A rank-one comparison for the transverse-field Ising model on a graph of six sites and ten bonds

Each site has a spin ½ with Pauli matrices X, Y, Z, and a string is a product of these. Enclose the lowest eigenvalue E₀ of
  (a) H = 2Z₁Z₂ + Z₂Z₃ + 2Z₂Z₄ + Z₂Z₅ + Z₃Z₄ + Z₃Z₅ + 2Z₃Z₆ + Z₄Z₅ + Z₄Z₆ + 2Z₅Z₆ − 5X₁ − 4X₂ − 5X₃ − 4X₄ − 5X₅ − 4X₆
  (b) H = 2Z₁Z₂ + 2Z₂Z₃ + 2Z₂Z₄ + 2Z₂Z₅ + 2Z₃Z₄ + 2Z₃Z₅ + 2Z₃Z₆ + 2Z₄Z₅ + 2Z₄Z₆ + 2Z₅Z₆ − 3X₁ − 3X₂ − 3X₃ − 3X₄ − 3X₅ − 3X₆
  (c) H = −2Z₁Z₂ − 2Z₂Z₃ − 2Z₂Z₄ − 2Z₂Z₅ − 2Z₃Z₄ − 2Z₃Z₅ − Z₃Z₆ − 2Z₄Z₅ − Z₄Z₆ − Z₅Z₆ − 3X₁ − 3X₂ − 3X₃ − 3X₄ − 3X₅ − 4X₆

Bounds, including intermediate ones, are rounded outwards (lower ones down, upper ones up). Percentages come from the rounded numbers as printed.

(a) Write H = T + V, with T the field. Flipping all spins changes neither. In the Z basis and in binary order from all up, with the first spin kept up, V = 14, 4, 4, 2, 4, −2, −2, 0, 4, 2, −2, 4, −2, 0, −4, 6, 2, −8, −4, −6, 0, −6, −2, 0, −4, −6, −6, 0, −2, 0, 0, 10. Adding the two minima gives E₀ ≥ −27 − 8 = −35.

By Perron–Frobenius the ground state is even under that flip, and an even excitation of T's ground state φ reverses at least two X's. In the even sector, T's lowest level is −27 and its next is Δ = 2(4 + 4) = 16 higher, so there T ≥ −11 − 16|φ⟩⟨φ|. With D = V + 17.2, this gives H + 28.2 ≥ D − Δ|φ⟩⟨φ|. As D is positive, the right side is nonnegative just when ⟨φ|D⁻¹|φ⟩ ≤ 1/Δ, and φ weights all configurations equally. Counting equal values of V together, 32⟨φ|D⁻¹|φ⟩ is
  1/9.2 + 4/11.2 + 3/13.2 + 6/15.2 + 7/17.2 + 3/19.2 + 5/21.2 + 1/23.2 + 1/27.2 + 1/31.2 ≤ 1.9989 ≤ 32/16,
which proves E₀ ≥ −28.2.

For an upper bound, take these blocks side by side (unnormalized, with Z = 1 on ↑):
  3|↑↑↑⟩ + 4|↑↑↓⟩ + 5|↑↓↑⟩ + 4|↑↓↓⟩ + 4|↓↑↑⟩ + 5|↓↑↓⟩ + 4|↓↓↑⟩ + 3|↓↓↓⟩ on sites 1, 2 and 4, with ⟨X₁⟩ = ⟨X₄⟩ = 32/33, ⟨X₂⟩ = 31/33, ⟨Z₂⟩ = ⟨Z₄⟩ = 0, ⟨Z₁Z₂⟩ = ⟨Z₂Z₄⟩ = −8/33
  4|↑↑↑⟩ + 6|↑↑↓⟩ + 5|↑↓↑⟩ + 5|↑↓↓⟩ + 5|↓↑↑⟩ + 5|↓↑↓⟩ + 6|↓↓↑⟩ + 4|↓↓↓⟩ on sites 3, 5 and 6, with ⟨X₃⟩ = ⟨X₅⟩ = 50/51, ⟨Z₃⟩ = ⟨Z₅⟩ = ⟨Z₆⟩ = 0, ⟨X₆⟩ = 49/51, ⟨Z₃Z₅⟩ = 1/51, ⟨Z₃Z₆⟩ = ⟨Z₅Z₆⟩ = −10/51
A term's mean is the product of its parts' means in the blocks. This gives ⟨H⟩ = 2·(−8/33) + 2·(−8/33) + 1/51 + 2·(−10/51) + 2·(−10/51) − 5·(32/33) − 4·(31/33) − 5·(50/51) − 4·(32/33) − 5·(50/51) − 4·(49/51) = −5211/187 ≤ −27.8663.

Hence −28.2 ≤ E₀ ≤ −27.8663, a gap of 39% of the trial energy's depth below the lowest level of the field alone (at −27). Numerically (uncertified) E₀ ≈ −28.0710, so the upper bound has 61% of the slack.

(b) Now V = 20, 8, 4, 0, 4, 0, −4, 0, 4, 0, −4, 0, −4, 0, −4, 8, 4, −8, −4, −8, −4, −8, −4, 0, −4, −8, −4, 0, −4, 0, 4, 16. Adding the two minima gives E₀ ≥ −18 − 8 = −26.

In the even sector, T's lowest level is −18 and its next is Δ = 2(3 + 3) = 12 higher, so there T ≥ −6 − 12|φ⟩⟨φ|. With D = V + 14.28, this gives H + 20.28 ≥ D − Δ|φ⟩⟨φ|. Then 32⟨φ|D⁻¹|φ⟩ is
  4/6.28 + 10/10.28 + 9/14.28 + 5/18.28 + 2/22.28 + 1/30.28 + 1/34.28 ≤ 2.6655 ≤ 32/12,
which proves E₀ ≥ −20.28.

For an upper bound, take these blocks side by side:
  3|↑↑↑⟩ + 4|↑↑↓⟩ + 6|↑↓↑⟩ + 4|↑↓↓⟩ + 4|↓↑↑⟩ + 6|↓↑↓⟩ + 4|↓↓↑⟩ + 3|↓↓↓⟩ on sites 1, 2 and 5, with ⟨X₁⟩ = ⟨X₅⟩ = 72/77, ⟨X₂⟩ = 68/77, ⟨Z₂⟩ = ⟨Z₅⟩ = 0, ⟨Z₁Z₂⟩ = ⟨Z₂Z₅⟩ = −27/77
  |↑↑↑⟩ + 2|↑↑↓⟩ + 2|↑↓↑⟩ + 2|↑↓↓⟩ + 2|↓↑↑⟩ + 2|↓↑↓⟩ + 2|↓↓↑⟩ + |↓↓↓⟩ on sites 3, 4 and 6, with ⟨X₃⟩ = ⟨X₄⟩ = ⟨X₆⟩ = 12/13, ⟨Z₃⟩ = ⟨Z₄⟩ = ⟨Z₆⟩ = 0, ⟨Z₃Z₄⟩ = ⟨Z₃Z₆⟩ = ⟨Z₄Z₆⟩ = −3/13
This gives ⟨H⟩ = 2·(−27/77) + 2·(−27/77) + 2·(−3/13) + 2·(−3/13) + 2·(−3/13) − 3·(72/77) − 3·(68/77) − 3·(12/13) − 3·(12/13) − 3·(72/77) − 3·(12/13) ≤ −19.3546.

Hence −20.28 ≤ E₀ ≤ −19.3546, a gap of 68% of the trial energy's depth below the lowest level of the field alone (at −18). Numerically E₀ ≈ −20.1577, so the upper bound has 87% of the slack.

(c) Now V = −17, −11, −3, −1, −3, −1, 3, 1, −3, −1, 3, 1, 3, 1, 1, −5, −1, 5, 5, 7, 5, 7, 3, 1, 5, 7, 3, 1, 3, 1, −7, −13. Adding the two minima gives E₀ ≥ −19 − 17 = −36.

In the even sector, T's lowest level is −19 and its next is Δ = 2(3 + 3) = 12 higher, so there T ≥ −7 − 12|φ⟩⟨φ|. With D = V + 18.24, this gives H + 25.24 ≥ D − Δ|φ⟩⟨φ|. Then 32⟨φ|D⁻¹|φ⟩ is
  1/1.24 + 1/5.24 + 1/7.24 + 1/11.24 + 1/13.24 + 3/15.24 + 4/17.24 + 7/19.24 + 6/21.24 + 4/23.24 + 3/25.24 ≤ 2.6661 ≤ 32/12,
which proves E₀ ≥ −25.24.

For an upper bound, take these blocks side by side:
  |↑⟩ + 2|↓⟩ on site 1, with ⟨X₁⟩ = 4/5, ⟨Z₁⟩ = −3/5
  |↑⟩ + 4|↓⟩ on site 2, with ⟨X₂⟩ = 8/17, ⟨Z₂⟩ = −15/17
  |↑⟩ + 4|↓⟩ on site 3, with ⟨X₃⟩ = 8/17, ⟨Z₃⟩ = −15/17
  |↑⟩ + 4|↓⟩ on site 4, with ⟨X₄⟩ = 8/17, ⟨Z₄⟩ = −15/17
  |↑⟩ + 4|↓⟩ on site 5, with ⟨X₅⟩ = 8/17, ⟨Z₅⟩ = −15/17
  |↑⟩ + 2|↓⟩ on site 6, with ⟨X₆⟩ = 4/5, ⟨Z₆⟩ = −3/5
This gives ⟨H⟩ = −2·(−3/5)·(−15/17) − 2·(−15/17)·(−15/17) − 2·(−15/17)·(−15/17) − 2·(−15/17)·(−15/17) − 2·(−15/17)·(−15/17) − 2·(−15/17)·(−15/17) − (−15/17)·(−3/5) − 2·(−15/17)·(−15/17) − (−15/17)·(−3/5) − (−15/17)·(−3/5) − 3·(4/5) − 3·(8/17) − 3·(8/17) − 3·(8/17) − 3·(8/17) − 4·(4/5) ≤ −23.2366.

Hence −25.24 ≤ E₀ ≤ −23.2366, a gap of 47% of the trial energy's depth below the lowest level of the field alone (at −19). Numerically E₀ ≈ −23.7472, so the lower bound has 75% of the slack.